Casimir inequalities for a spin-1 Heisenberg strip with three sites, one square and three pentagons per cell

Each cell n ∈ ℤ has spins aₙ, bₙ and cₙ of length 1 (ħ = 1), and

H = Σₙ [2 (aₙ·cₙ + cₙ·bₙ₊₁ + bₙ·aₙ₊₁) + 3 (aₙ·aₙ₊₁ + bₙ·bₙ₊₁)].

Bound the ground-state energy per cell, e, in exact rationals by adding angular momenta.

Bounds and percentage ranges are rounded outwards (lower ends down, upper ends up), but a fraction's decimal after ≈ is rounded to the nearest. The gap and percentages come from the printed bounds.

Averaged over n, let x = ⟨aₙ·cₙ + cₙ·bₙ₊₁⟩/2, y = ⟨aₙ·aₙ₊₁ + bₙ·bₙ₊₁⟩/2 and z = ⟨bₙ·aₙ₊₁⟩, so that e = 4x + 6y + 2z. A block here is two groups of spins, with one coupling inside each and one between them. The pairs in a group of total length A add up to [A(A + 1) − Σs(s + 1)]/2, and groups of lengths A ≥ B have a scalar product in [−B(A + 1), AB]. A block's lowest level, averaged over its images under the lattice's symmetries, is a linear inequality on the means, and a linear program combines these.

Single bonds give x ≥ −2, y ≥ −2 and z ≥ −2, so e ≥ −8 − 12 − 4 = −24.

Blocks of three spins:
- c₁·(a₁ + b₂) ≥ −1×(2 + 1), so x ≥ −3/2 (the last optimum had −2).
- a₂·(a₁ + a₃) ≥ −1×(2 + 1), so y ≥ −3/2 (was −2).
- a₂·(a₁ + b₁) ≥ −1×(2 + 1), so y + z ≥ −3 (was −4).
Then e = 4x + 4y + 2(y + z) ≥ −6 − 6 − 6 = −18. An optimal point is x = −3/2, y = −3/2, z = −3/2.

Blocks of four spins:
- a₂·(a₁ + c₂ + a₃) ≥ −1×(3 + 1), so x + 2y ≥ −4 (was −9/2).
- a₂·(a₁ + b₁ + c₂) ≥ −1×(3 + 1), so x + y + z ≥ −4 (was −9/2).
Then e = 2(x + 2y) + 2(x + y + z) ≥ −8 − 8 = −16. An optimal point is x = −4/3, y = −4/3, z = −4/3.

Blocks of five spins:
- a₂·(a₁ + b₁ + c₂ + a₃) ≥ −1×(4 + 1), so x + 2y + z ≥ −5 (was −16/3).
Then e = x + (x + 2y) + 2(x + 2y + z) ≥ −3/2 − 4 − 10 = −31/2 = −15.5. An optimal point is x = −3/2, y = −5/4, z = −1. Such blocks of six gain nothing in x, y and z alone.

Bring in the uncoupled p = ⟨bₙ·cₙ + cₙ·aₙ₊₁⟩/2, q = ⟨bₙ·cₙ₊₁ + cₙ·aₙ₊₂⟩/2, r = ⟨aₙ·cₙ₊₁ + cₙ·bₙ₊₂⟩/2 and t = ⟨aₙ·aₙ₊₂ + bₙ·bₙ₊₂⟩/2, which must cancel in the end:
- With a₁ + c₂ + a₃ of length 0, 1, 2 or 3, 3 a₂·(a₁ + c₂ + a₃) + a₁·c₂ + a₁·a₃ + c₂·a₃ is at least 0 − 3 = −3, −6 − 2 = −8, −9 + 0 = −9 or −12 + 3 = −9, so 3x + 6y + p + r + t ≥ −9.
- With b₂ + a₃ of length 0, 1 or 2, (c₁ + c₃)·(b₂ + a₃) + 3 b₂·a₃ is at least 0 − 6 = −6, −3 − 3 = −6 or −6 + 3 = −3, so 2x + 3z + 2q ≥ −6.
- With a₁ + c₁ of length 0, 1 or 2, −a₃·(a₁ + c₁) + a₁·c₁ is at least 0 − 2 = −2, −1 − 1 = −2 or −2 + 1 = −1, so x − q − t ≥ −2.
- With b₁ + a₂ of length 0, 1 or 2, −c₁·(b₁ + a₂) + b₁·a₂ is at least 0 − 2 = −2, −1 − 1 = −2 or −2 + 1 = −1, so z − 2p ≥ −2.
- With c₂ + a₃ of length 0, 1 or 2, −2 a₁·(c₂ + a₃) + c₂·a₃ is at least 0 − 2 = −2, −2 − 1 = −3 or −4 + 1 = −3, so p − 2r − 2t ≥ −3.
- a₁·c₂ ≤ 1×1, so r ≤ 1.
Then e = (5/6)(x + 2y + z) + (13/18)(3x + 6y + p + r + t) + (1/4)(2x + 3z + 2q) + (1/2)(x − q − t) + (5/12)(z − 2p) + (1/9)(p − 2r − 2t) − (1/2)r ≥ −25/6 − 13/2 − 3/2 − 1 − 5/6 − 1/3 − 1/2 = −89/6 ≈ −14.8333. An optimal point is x = −7/6, y = −5/4, z = −4/3, p = 1/3, q = 1/6, r = 1, t = 2/3.

All two-group blocks of up to six among seven consecutive spins (ordered a₁, b₁, c₁, a₂, …), with 12 unknowns, give e ≥ −1083/79 ≈ −13.7089 from 11 inequalities, a separate certificate that is not printed. The uncoupled p, q, r and t were picked with hindsight, by trying subsets of the means in this program's certificate.

From above, take products of blocks in which two groups at full length are coupled to their least total spin. The projection theorem gives the moments, and a bond between blocks has their product. Periods of 1, 2 and 3 cells were searched.
- Single spins, repeated every two cells: point a₁, b₁, c₂ up and c₁, a₂, b₂ down. Then x = (−2×1 + 2×1)/4 = 0, y = −1 and z = −1, so e ≤ −8.
- Pairs: nothing lower was found.
- Up to five spins, repeated every two cells: couple c₁ + a₂ (spin 2) with a₁ to total spin 1, pointing up, so that, for example, ⟨a₁·c₁⟩ = −3/2, ⟨cᶻ₁⟩ = 3/4 and ⟨aᶻ₁⟩ = −1/2; likewise b₂ + c₂ with b₃, pointing down. Then x = (−2×3/2 − 2×9/16)/4 = −33/32, y = (−2×3/2 − 2×3/8)/4 = −15/16 and z = 3/8, so e ≤ −9.

Numerically, locally translation-invariant density matrices on 7 spins certify e ≥ −13.615 (0.5 s for the best cluster tried), and a matrix-product state of bond dimension 32 certifies e ≤ −12.111 (2 s). The gap between the rational bounds −1083/79 (from all two-group blocks) and −9 is 4.71, about 39% of |e| ≈ 12.111. By the numerical bounds, the rational lower bound's own error is 1 to 34% of that gap.

The matrix-product state has x = −1.0254, y = −1.0924, z = −0.7278, p = 0.3805, q = 0.0602, r = 0.8185 and t = 0.4650 (uncertified). Its excess over −89/6, which includes its own error, is the sum of each inequality's slack times its multiplier:

inequality | slack | multiplier | product
x + 2y + z ≥ −5 | 1.0620 | 5/6 | 0.8850
3x + 6y + p + r + t ≥ −9 | 1.0334 | 13/18 | 0.7463
2x + 3z + 2q ≥ −6 | 1.8862 | 1/4 | 0.4716
x − q − t ≥ −2 | 0.4494 | 1/2 | 0.2247
z − 2p ≥ −2 | 0.5112 | 5/12 | 0.2130
p − 2r − 2t ≥ −3 | 0.8135 | 1/9 | 0.0904
r ≤ 1 | 0.1815 | 1/2 | 0.0908

These products, from the rounded means, add up to 2.7218.

With coupling J on the x and z bonds, e = 2Jx + 6y + Jz. Keep to coupled pairs. Other blocks then matter too:
- a₂·(b₁ + c₂) ≥ −1×(2 + 1), so x + z ≥ −3.

J | optimal x, y, z | e ≥
0 to 3/2 | −1, −3/2, −1 | −9 − 3J
3/2 to 3 | −3/2, −5/4, −1 | −15/2 − 4J
3 to 12 | −3/2, −1, −3/2 | −6 − (9/2)J